A moment bootstrap for the t–J model on the two-leg ladder at n = 1/3

Spin-½ electrons move on an infinite one-dimensional lattice with sites A and B in each cell, and the operators c are projected so that no site is doubly occupied. Each cell's bonds, with the far end's cell offset in brackets, are of two types:
  α (legs): A–A(1), B–B(1), with t = 1, J = 0.5
  β (rungs): A–B, with t = 2, J = 2
Each site has three bonds.

  H = Σ_bonds [−t T_ij + J(S_i·S_j − (1/4) n_i n_j)],

with T_ij = Σ_σ (c†_iσ c_jσ + h.c.), n_i = n_i↑ + n_i↓ and S_i the spin at i. There are n = 1/3 electrons per site, or 2/3 per cell, and e is the ground-state energy per site. Which families of operators raise the lower bound on e most?

Bounds on e are rounded outwards (lower ones down, upper ones up). Gaps and percentages come from the rounded bounds.

For any operators O_a, the matrix ⟨O_a† O_b⟩ is positive semidefinite. The expectation values (moments) of a ground state averaged over the symmetries of H obey this. So the least energy of all symmetric moments that do, and that have the given density, is a lower bound, which a sum of squares certifies. Sites are named by position, so B1 is site B of cell 1. The equation of motion
  [c↑(A1), H] = −[c↑(A0) + c↑(A2)] − 2 c↑(B1) − 0.125 [n(A0) + n(A2)] c↑(A1) + 0.25([S(A0) + S(A2)]·σ c(A1))↑ + 0.5 n(A1) [c↑(A0) + c↑(A2)] − (S(A1)·σ [c(A0) + c(A2)])↑ − 0.5 n(B1) c↑(A1) + (S(B1)·σ c(A1))↑ + n(A1) c↑(B1) − 2(S(A1)·σ c(B1))↑
suggests which O to try, with σ the Pauli matrices.

Positive density matrices on single bonds, kept throughout, give e ≥ −1.3334. At that optimum the amplitudes g = ⟨c†_i↑ c_j↑⟩ around a site have Σg² = 3 × 0.1667² ≈ 0.083, within Pauli's limit ⟨n↑⟩(1 − ⟨n↑⟩) = 0.167 × 0.833 ≈ 0.139. Operators are taken from windows: those of radius 0 to 11, counted in bonds, around the site A0 hold 1, 4, 8, 12, …, 40 and 44 sites. Taking as O every c_i and c†_i in the largest window gives −1.2130. That optimum has Σg² = 2 × 0.127² + 0.167² ≈ 0.060. The site is empty, spin up or spin down with probabilities 0.667, 0.1665 and 0.1665, and Cauchy–Schwarz limits Σg² to 0.667 × 0.1665 ≈ 0.111. With windows of radius 0, 1, 2, 3, 5, 8 and 11 this bound is −1.3334, −1.3334, −1.2466, −1.2270, −1.2181, −1.2140 and −1.2130.

Upper bounds come from trial states. Uncorrelated sites, filled at random, have energy −1/24. A Fermi sea with one fixed spin direction on each site (a net spin of 0.17 per site) gives e ≤ −0.9423. Matrix-product states of bond dimension 16, 40 and 100 give e ≤ −1.0736, −1.0788 and −1.0795. A gap is the distance from a lower bound to −1.0795, relative to the energy −1/24 + 1.0795 ≈ 1.0378 gained over the uncorrelated sites.

Each round now tries every remaining family and keeps the best. One-site operators fill the window of radius 5, and the others that of radius 4, which has 21 bonds. Here a pair i, j is a bond; a triple i, j, k is any three connected sites; l is two bonds from i; ñ_i = n_i − 2/3. Adjoints and all spin components are included. The 5-site ρ is the density matrix of the sites A0 B0 A1 B1 A2. A ground state also has ⟨[H, O]⟩ = 0, which is tried for number-conserving O of low degree whose equation needs no new moments. Trials above a size limit were skipped. Each entry is the rise of the rounded lower bound, in percent of the distance 0.1335 from −1.2130 to the upper bound, and 0 stands for anything under 0.05.
family | new moments at first | round 1 | round 2 | round 3 | round 4
{n_i, S_i, c†_i c_j} | 186 | 47.7 | 4.0 | 2.2 | 0.3
c_i c_j | 54 | 0 | 0 | 0 | 0
ñ_i c_j | 160 | 36.5 | 5.5 | 4.2 | not tried
S_i c_j | 235 | 69.9 | kept | kept | kept
S_i S_j | 76 | 0 | 0 | 0 | 0
ñ_i ñ_j | 28 | 0 | 0 | 0 | 0
ñ_i ñ_j c_k | 771 | 5.5 | 4.8 | not tried | not tried
c†_i c_l | 148 | 0 | 0 | 0 | 0
ñ_i c_l | 227 | 13.1 | 1.6 | 2.5 | not tried
S_i c_l | 346 | 21.8 | 11.1 | kept | kept
5-site ρ | 467 | 66.2 | 9.2 | 6.4 | kept
⟨[H, O]⟩ = 0 | 0 | no equations | no equations | no equations | 0
Most of what 5-site ρ offered in round 1 is also supplied by S_i c_j. Most of what {n_i, S_i, c†_i c_j} offered in round 1 is also supplied by S_i c_j.

In the ladder each row adds to those above it. The last columns are some uncertified means at one optimum. Sums and limits use their unrounded values.
added | moments | largest matrix | seconds for this solve alone | lower bound | gap | T_ij on α | S_i·S_j on α | n_i n_j on α | T_ij on β | S_i·S_j on β | Σg² | its Cauchy–Schwarz limit
bonds only | 7 | 2 | <0.1 | −1.3334 | 24% | 0.667 | 0.000 | 0.000 | 0.667 | 0.000 | 0.083 | 0.111
c_i | 49 | 44 | <0.1 | −1.2130 | 13% | 0.506 | −0.060 | 0.080 | 0.667 | 0.000 | 0.060 | 0.111
S_i c_j | 284 | 86 | 0.4 | −1.1197 | 3.9% | 0.459 | −0.030 | 0.104 | 0.602 | −0.023 | 0.049 | 0.111
S_i c_l | 884 | 138 | 6 | −1.1049 | 2.4% | 0.452 | −0.035 | 0.101 | 0.583 | −0.029 | 0.047 | 0.111
5-site ρ | 1271 | 138 | 6 | −1.0963 | 1.6% | 0.448 | −0.033 | 0.069 | 0.583 | −0.030 | 0.046 | 0.111
{n_i, S_i, c†_i c_j} | 1419 | 138 | 8 | −1.0959 | 1.6% | 0.448 | −0.033 | 0.073 | 0.582 | −0.031 | 0.046 | 0.111

From the bound −1.0959 after round 4, leaving out c_i costs 0.0167; S_i c_j costs 0.0068; 5-site ρ costs 0.0060; S_i c_l costs 0.0039; {n_i, S_i, c†_i c_j} costs 0.0004.

The gap 0.0164 of the best bound splits among the terms of H by the difference of their uncertified means:
term | coefficient per site | mean in the bound | in the best trial state | part of the gap
T_ij on α bonds | −1 | 0.44771 | 0.43788 | 0.00983
S_i·S_j on α bonds | 0.5 | −0.03337 | −0.03237 | 0.00050
n_i n_j on α bonds | −0.125 | 0.07331 | 0.07794 | −0.00058
T_ij on β bonds | −1 | 0.58152 | 0.56815 | 0.01337
S_i·S_j on β bonds | 1 | −0.03052 | −0.03568 | −0.00516
n_i n_j on β bonds | −0.25 | 0.04093 | 0.04774 | −0.00170
These approximate parts add up to 0.01626.

Result: −1.0959 ≤ e ≤ −1.0795, a gap of 1.6%. The best mean-field energy found, −0.9423, is too high by 0.1372 to 0.1536.